The 1sσ level of BLi⁷⁺ at R = 0.2 bohr

An electron in ℝ³ has H = −½Δ − 5/r_A − 3/r_B in atomic units, with A and B fixed 0.2 apart. In ξ = (r_A+r_B)/0.2 and η = (r_B−r_A)/0.2, 1sσ has axial angular momentum m = 0, no node in ξ and no node in η. We enclose the 1sσ eigenvalue E.

Bounds are rounded outwards (lower ones down, upper ones up). Gaps and percentages come from the printed numbers, unless stated otherwise.

At R = 0 the level is the 1s state of charge 8, at −32. At large R, 1sσ becomes A's n = 1 parabolic state with n₁ = 0, n₂ = 0, at −25/2.

With E = −50p², 2r_Ar_B(H−E) splits into
X = −∂(ξ²−1)∂ + p²(ξ²−1) − 1.6ξ on ξ > 1 and Y = −∂(1−η²)∂ + p²(1−η²) − 0.4η on |η| < 1.
Let α be X's lowest eigenvalue, and β Y's lowest. Both grow with p, and they cancel at the p of 1sσ. So any p and λ with α ≥ λ ≥ −β prove E ≥ −50p², and the reverse inequalities prove the reverse.

For a lower bound take p = 0.715 and λ = −0.3, and put ν = 1.6/2p = 160/143 and x = 1.43(ξ−1). Expand in Laguerre functions, f = e^(−x/2) Σ cₖLₖ(x). X is the diagonal 2.86(k+1/2) − ν(ν−1) − 1.6, plus D†D with D = x d/dx + x/2 − 17/143. D†D is a sum of squares that link neighbouring k. Dropping the squares that reach k ≥ 2 can only lower X + 0.3. It leaves a diagonal tail ≥ 5.71 and this form, exact in the proof and rounded here:
−0.003014c₀² + 2.857c₁² + (0.1189c₀ + c₁)².
Gaussian elimination, here and below on the exact form, gives the pivots 0.0111 (c₀), 2.59 (c₁). Each negative one counts an eigenvalue under λ, and with no negative pivot, α ≥ −0.3.

On series Σ (2l+1)uₗPₗ(η) of Legendre polynomials, Y − 0.3 has the form Σ [(2l+1)(l²+l−0.7)uₗ² + 0.4(l+1)(uₗ−uₗ₊₁)² + 0.511225(l+1)(l+2)(uₗ−uₗ₊₂)²/(2l+3)]. Dropping the squares that reach l ≥ 4 leaves a tail ≥ 19.3 and this symmetric 4×4 band matrix:
l | diagonal | to l+1 | to l+2 | pivot
0 | 0.04082 | −0.4 | −0.3408 | 0.0408
1 | 5.713 | −0.8 | −0.6135 | 1.79
2 | 28.84 | −1.2 | – | 16.4
3 | 80.91 | – | – | 80.3
With no negative pivot, β ≥ 0.3 and E ≥ −50(0.715)² ≥ −25.57.

For an upper bound keep every square, but set the coefficients with k ≥ 2 or l ≥ 4 to zero, which can only raise α and β. At p = 0.71, λ = −0.305 and ν = 80/71, X + 0.305 gives
−0.01783c₀² + 2.822c₁² + (0.1268c₀ + c₁)² + (−0.8732c₁)²,
which is about −0.0018 at (c₀, c₁) = (1, 0), so α < −0.305. Y − 0.305 gives Σ [(2l+1)(l²+l−0.705)uₗ² + 0.4(l+1)(uₗ−uₗ₊₁)² + 0.5041(l+1)(l+2)(uₗ−uₗ₊₂)²/(2l+3)], which is about −1.6 at (u₀, u₁, u₂, u₃) = (50, 4, 1, 0). So β < 0.305 and E < −25.20.

Keeping N Laguerre and L Legendre terms, and tuning p, gives these bounds on E. The spreads are the distances between the two bounds on α, and on β, at the true p.
N | L | α spread | β spread | lower | upper | gap/(−E) | time
0 | 0 | – | – | −44.0 | none | – | 5 ms
2 | 2 | 0.0007 | 0.3 | −32.8 | −25.2 | 30% | 8 ms
2 | 4 | 0.0007 | 0.0002 | −25.335 | −25.321 | 0.055% | 6 ms
3 | 6 | 7×10⁻⁵ | 7×10⁻⁹ | −25.3254 | −25.3242 | 0.0047% | 6 ms
4 | 6 | 1×10⁻⁵ | 7×10⁻⁹ | −25.32474 | −25.32457 | 0.00067% | 6 ms
5 | 6 | 2×10⁻⁶ | 7×10⁻⁹ | −25.324652 | −25.324619 | 0.00013% | 6 ms
6 | 6 | 5×10⁻⁷ | 7×10⁻⁹ | −25.3246362 | −25.3246286 | 3.0×10⁻⁵% | 6 ms
8 | 6 | 4×10⁻⁸ | 7×10⁻⁹ | −25.32463192 | −25.32463125 | 2.6×10⁻⁶% | 6 ms
The first row, with no squares, solves 2p + 0.8/p − 0.64/p² = 2. With long cuts but one whole group of squares omitted, the bound is −32.7 without p²(1−η²) (29% too low), −31.7 without 0.4(1−η) (25% too low) and −25.50 without D†D (0.69% too low).

Uncertified, the eigenfunctions of X and Y for 1sσ have ⟨ξ⟩ = 1.744, ⟨ξ²⟩ = 3.582, ⟨η⟩ = 0.146 and ⟨η²⟩ = 0.355. So ⟨1/r_A⟩ = 10(1.744 + 0.146)/(3.582 − 0.355) = 5.86, ⟨1/r_B⟩ = 10(1.744 − 0.146)/(3.582 − 0.355) = 4.95. Their unrounded values give ⟨−½Δ⟩ = 18.8 and, by the virial theorem, dE/dR = 33.

Changing the number of ξ nodes from 0, cuts that reach a gap of 0.01% before rounding give:
level | ξ, η nodes | p | N | L | E
1sσ | 0, 0 | 0.71 | 3 | 5 | [−25.326, −25.324]
2sσ | 1, 0 | 0.38 | 5 | 4 | [−7.0877, −7.0872]
3sσ | 2, 0 | 0.26 | 8 | 4 | [−3.2769, −3.2768]
4sσ | 3, 0 | 0.19 | 19 | 3 | [−1.8808, −1.8806]
5sσ | 4, 0 | 0.16 | 36 | 3 | [−1.2184, −1.2183]
Written as −64/(2(n−δ)²), their midpoints have the quantum defects δ ≈ −0.124, −0.125, −0.125, −0.125 and −0.125.